The magnetization curve of the spin-(1, 2) Heisenberg sawtooth chain

Each cell n ∈ ℤ has spins aₙ and bₙ of lengths 1 and 2 (ħ = 1), and

H = H₀ − h Sᶻ_total, with H₀ = Σₙ [aₙ·bₙ + bₙ·aₙ₊₁ + aₙ·aₙ₊₁].

Bound M, the ground state's Sᶻ per cell, for h ≥ 0.

Bounds on energies, M and h are rounded outwards (lower ones down, upper ones up). Widths come from the printed bounds.

Let e(h) be the ground-state energy per cell. At h = 1.5, the translates of

K = a₁·b₁ + b₁·a₂ + a₁·a₂ − 0.75 aᶻ₁ − 0.75 aᶻ₂ − 1.5 bᶻ₁

add up to H. The lowest sectors of K begin at −3.147 for total Sᶻ = −1 (8 states), −5.739 for 0 (9), −5.974 for 1 (8) and −5 for 2 (6). The lowest is a root of 32λ³ + 304λ² + 694λ + 119. So e(1.5) ≥ −5.974.

Below, L ≤ e comes in the same way from clusters of up to five spins, with the best added operator that cancels between translates. These are separate certificates, which are not printed, and L(1.5) = −5.668 improves on the bound from K. A matrix-product state with ⟨H₀⟩ ≤ ε and magnetization m (both rounded safely) gives e ≤ U = ε − hm, rounded up. Reversing all spins shows that M ≥ 0 for h > 0. A ground state at h is a trial state at h′, so (h′ − h)M ≤ U(h) − L(h′), and the best h′ on each side gives the last column. A cluster certificate proves M = 3 for h > 8.001.

h | ε | m | U | L | proved M
0 | −4.1362 | 1 | −4.1362 | −4.145 | within ±1.02
0.75 | −4.1362 | 1 | −4.8862 | −4.8962 | 0.988 to 1.043
1.5 | −4.1362 | 1 | −5.6362 | −5.668 | 0.99 to 1.40
2.25 | −3.3819 | 1.4329 | −6.6059 | −6.683 | 1.25 to 1.63
3 | −2.863 | 1.6277 | −7.7461 | −7.822 | 1.41 to 1.90
3.75 | −1.5712 | 2 | −9.0712 | −9.167 | 1.66 to 2.08
4.5 | −1.5712 | 2 | −10.5712 | −10.649 | 1.87 to 2.15
5.25 | −0.8817 | 2.1339 | −12.0846 | −12.179 | 1.94 to 2.37
6 | 0.3021 | 2.3446 | −13.7655 | −13.862 | 2.11 to 2.55
6.75 | 1.6292 | 2.553 | −15.6035 | −15.674 | 2.32 to 2.76
7.5 | 2.9491 | 2.7382 | −17.5874 | −17.667 | 2.55 to 2.89
8.25 | 5 | 3 | −19.75 | −19.75 | 3

The trial energy −4.1362 − h exceeds L(0) by at most 0.0088 and L(1.5) by at most 0.0318, so 1 − 0.0088/h ≤ M ≤ 1 + 0.0318/(1.5 − h) in between. For 0.375 ≤ h ≤ 1.125, this keeps M within 0.97 to 1.09, where 1 is 1/3 of saturation. The trial state at h = 0 has, averaged over n, ⟨aᶻₙ⟩ = −0.633, ⟨bᶻₙ⟩ = 1.633, ⟨aₙ·bₙ⟩ = −2.382, ⟨bₙ·aₙ₊₁⟩ = −2.382 and ⟨aₙ·aₙ₊₁⟩ = 0.627.

The trial states stay at m ≈ 2 (2/3 of saturation) from h = 3.75 to 4.5, but with U − L up to 0.0958 there, M is held only loosely. The trial state at h = 3.75 has, averaged over n, ⟨aᶻₙ⟩ = 0.042, ⟨bᶻₙ⟩ = 1.958, ⟨aₙ·bₙ⟩ = −0.149, ⟨bₙ·aₙ₊₁⟩ = −0.149 and ⟨aₙ·aₙ₊₁⟩ = −1.274.

At h = 0.75, the rows 0 and 1.5 give (−4.145 + 4.8862)/0.75 ≤ M ≤ (−4.8862 + 5.668)/0.75. That interval depends on the cluster (a run of sites in the order a₁, b₁, a₂, …) as follows.

best of up to three clusters of each length, by the sum of both L | L(0) | L(1.5) | M(0.75) | width, as a part of saturation | time
a₁b₁a₂ | −5.00001 | −5.974 | 0 to 1.46 | 49% | 0.1 s
a₁…b₂ | −4.257 | −5.777 | 0.83 to 1.19 | 12% | 0.4 s
first table (up to 5 spins) | −4.145 | −5.668 | 0.988 to 1.043 | 1.8% | 2 s

The rounded table can't prove an exactly flat plateau, but it limits how wide one can be. A state of magnetization M has ⟨H₀⟩ ≥ L + hM for every row of the first table. To be a ground state it must lie at or below every trial energy, which is possible only between the fields listed here for chosen values of M.

M | ⟨H₀⟩ ≥ | lowest h | highest h
0 | −4.145 | 0 | (−4.1362 + 4.145)/1 ≤ 0.01
1 | −4.145 | 0 | (−3.3819 + 4.145)/(1.4329 − 1) ≤ 1.77
2 | −1.649 | (−1.649 + 2.863)/(2 − 1.6277) ≥ 3.26 | (0.3021 + 1.649)/(2.3446 − 2) ≤ 5.67